Temple–Kato bounds from the top down for a quadratic-plus-quartic potential in two dimensions

(a) A particle in two dimensions has H = −∇² + V with V = r⁴/10 + r² (ħ²/2m = 1). E₀ < E₁ < … are its levels among radial states. Starting from a crude lower bound on E₂, enclose E₁ and then E₀.
(b) E₀ < E₁ < … are its levels with angular momentum ℓ = 1. The rest is as in (a).

Bounds are rounded outwards (lower ones down, upper ones up), and energy variances are rounded up. Gaps and percentages come from the rounded numbers as printed.

(a) Here ∇²ψ = ψ″ + ψ′/r, with weight r.

The harmonic potential V₀ = 16r²/9 has levels eₙ = (4/3)(4n + 2). Since
  V − V₀ + 14/9 = r⁴/10 − 7r²/9 + 14/9 = (7/72)(r² − 4)² + r⁴/360 ≥ 0
min–max gives E₂ ≥ 40/3 − 14/9 = 106/9.

Write η for a state's mean energy and σ² for its variance. For χ = (r² − 5/6)φ with φ = e^(−2r²/3), (H − 7)χ = (r⁶/10 − 31r⁴/36 + 89r²/54 − 7/18)φ. Averaging over the normalized φ², ⟨rⁿ⁺²⟩/⟨rⁿ⟩ = 3(n + 2)/8, so ⟨r²⟩ = 3/4, ⟨r⁴⟩ = 9/8, ⟨r⁶⟩ = 81/32, ⟨r⁸⟩ = 243/32, ⟨r¹⁰⟩ = 3645/128 and ⟨r¹²⟩ = 32805/256. Then
  ‖χ‖² = ⟨r⁴ − 5r²/3 + 25/36⟩ = 9/8 − 5/4 + 25/36 = 41/72
  (χ, (H − 7)χ) = ⟨r⁸/10 − 17r⁶/18 + 511r⁴/216 − 571r²/324 + 35/108⟩ = 243/320 − 153/64 + 511/192 − 571/432 + 35/108 = 281/8640
  ‖(H − 7)χ‖² = ⟨r¹²/100 − 31r¹⁰/180 + 6941r⁸/6480 − 14173r⁶/4860 + 4937r⁴/1458 − 623r²/486 + 49/324⟩ = 6561/5120 − 2511/512 + 20823/2560 − 14173/1920 + 4937/1296 − 623/648 + 49/324 = 53329/414720
so η₁ = 7 + (281/8640)/(41/72) = 34721/4920 and σ₁² = (53329/414720)/(41/72) − (281/4920)² < 0.223. As (H − E₁)(H − 106/9) ≥ 0, E₁ ≥ 34721/4920 − 0.223/(106/9 − 34721/4920) > 7.0098.

Now E₁ ≥ 7 serves in Temple's inequality for the lowest level. For ψ = φ = e^(−3r²/5), (H − 12/5)ψ = (r⁴/10 − 11r²/25)φ. Averaging over the normalized φ², ⟨rⁿ⁺²⟩/⟨rⁿ⟩ = 5(n + 2)/12, so ⟨r²⟩ = 5/6, ⟨r⁴⟩ = 25/18, ⟨r⁶⟩ = 125/36 and ⟨r⁸⟩ = 625/54. Then
  (ψ, (H − 12/5)ψ) = ⟨r⁴/10 − 11r²/25⟩ = 5/36 − 11/30 = −41/180
  ‖(H − 12/5)ψ‖² = ⟨r⁸/100 − 11r⁶/125 + 121r⁴/625⟩ = 25/216 − 11/36 + 121/450 = 427/5400
so η = 12/5 − 41/180 = 391/180 and σ² = 427/5400 − (41/180)² = 881/32400. Thus E₀ ≥ 391/180 − (881/32400)/(7 − 391/180) = 56483/26070 > 2.1665.

Since E₀ ≤ 391/180, also (H − 391/180)(H − E₁) ≥ 0, and χ gives Kato's E₁ ≤ 34721/4920 + 0.223/(34721/4920 − 391/180) < 7.1028.

So 2.1665 ≤ E₀ ≤ 2.1723, a gap of 0.27% of the zero-point energy. Numerically (uncertified) E₀ ≈ 2.16860. On the same scale the lower bound misses it by 0.097%, and the upper by 0.17%. The interval 7.0098 ≤ E₁ ≤ 7.1028, around the numerical 7.03971, is 1.9% of the numerical spacing.

(b) Writing ψ = re^(iθ)f(r) makes f a radial function in 4 dimensions, with ∇²f = f″ + 3f′/r and weight r³.

The harmonic potential V₀ = 16r²/9 has levels eₙ = (4/3)(4n + 4). Since
  V − V₀ + 14/9 = r⁴/10 − 7r²/9 + 14/9 = (7/72)(r² − 4)² + r⁴/360 ≥ 0
min–max gives E₂ ≥ 16 − 14/9 = 130/9.

For χ = (r² − 3/2)φ with φ = e^(−2r²/3), (H − 10)χ = (r⁶/10 − 167r⁴/180 + 11r²/6 − 1)φ. Averaging over the normalized φ², ⟨rⁿ⁺²⟩/⟨rⁿ⟩ = 3(n + 4)/8, so ⟨r²⟩ = 3/2, ⟨r⁴⟩ = 27/8, ⟨r⁶⟩ = 81/8, ⟨r⁸⟩ = 1215/32, ⟨r¹⁰⟩ = 10935/64 and ⟨r¹²⟩ = 229635/256. Then
  ‖χ‖² = ⟨r⁴ − 3r² + 9/4⟩ = 27/8 − 9/2 + 9/4 = 9/8
  (χ, (H − 10)χ) = ⟨r⁸/10 − 97r⁶/90 + 129r⁴/40 − 15r²/4 + 3/2⟩ = 243/64 − 873/80 + 3483/320 − 45/8 + 3/2 = −57/160
  ‖(H − 10)χ‖² = ⟨r¹²/100 − 167r¹⁰/900 + 39769r⁸/32400 − 389r⁶/108 + 313r⁴/60 − 11r²/3 + 1⟩ = 45927/5120 − 40581/1280 + 119307/2560 − 1167/32 + 2817/160 − 11/2 + 1 = 2601/5120
so η₁ = 10 + (−57/160)/(9/8) = 581/60 and σ₁² = (2601/5120)/(9/8) − (19/60)² < 0.352. As (H − E₁)(H − 130/9) ≥ 0, E₁ ≥ 581/60 − 0.352/(130/9 − 581/60) > 9.60940.

Now E₁ ≥ 19/2 serves in Temple's inequality for the lowest level. For f = (1 + r²/5)φ with φ = e^(−3r²/4), (H − 4)f = (r⁶/50 − 3r⁴/20 + 7r²/20 + 2/5)φ. Averaging over the normalized φ², ⟨rⁿ⁺²⟩/⟨rⁿ⟩ = (n + 4)/3, so ⟨r²⟩ = 4/3, ⟨r⁴⟩ = 8/3, ⟨r⁶⟩ = 64/9, ⟨r⁸⟩ = 640/27, ⟨r¹⁰⟩ = 2560/27 and ⟨r¹²⟩ = 35840/81. Then
  ‖f‖² = ⟨r⁴/25 + 2r²/5 + 1⟩ = 8/75 + 8/15 + 1 = 41/25
  (f, (H − 4)f) = ⟨r⁸/250 − r⁶/100 − 2r⁴/25 + 43r²/100 + 2/5⟩ = 64/675 − 16/225 − 16/75 + 43/75 + 2/5 = 529/675
  ‖(H − 4)f‖² = ⟨r¹²/2500 − 3r¹⁰/500 + 73r⁸/2000 − 89r⁶/1000 + r⁴/400 + 7r²/25 + 4/25⟩ = 1792/10125 − 128/225 + 584/675 − 712/1125 + 1/150 + 28/75 + 4/25 = 7703/20250
so η = 4 + (529/675)/(41/25) = 4957/1107 and σ² = (7703/20250)/(41/25) − (529/1107)² < 0.0036. Thus E₀ ≥ 4957/1107 − 0.0036/(19/2 − 4957/1107) > 4.47715.

Since E₀ ≤ 4957/1107, also (H − 4957/1107)(H − E₁) ≥ 0, and χ gives Kato's E₁ ≤ 581/60 + 0.352/(581/60 − 4957/1107) < 9.75096.

So 4.47715 ≤ E₀ ≤ 4.47787, a gap of 0.016% of the height above the bottom of the well. Numerically (uncertified) E₀ ≈ 4.477600. On the same scale the lower bound misses it by 0.010%, and the upper by 0.0060%. The interval 9.60940 ≤ E₁ ≤ 9.75096, around the numerical 9.686542, is 2.7% of the numerical spacing. Note that η₁ ≈ 9.683333 lies below E₁, so it is no upper bound.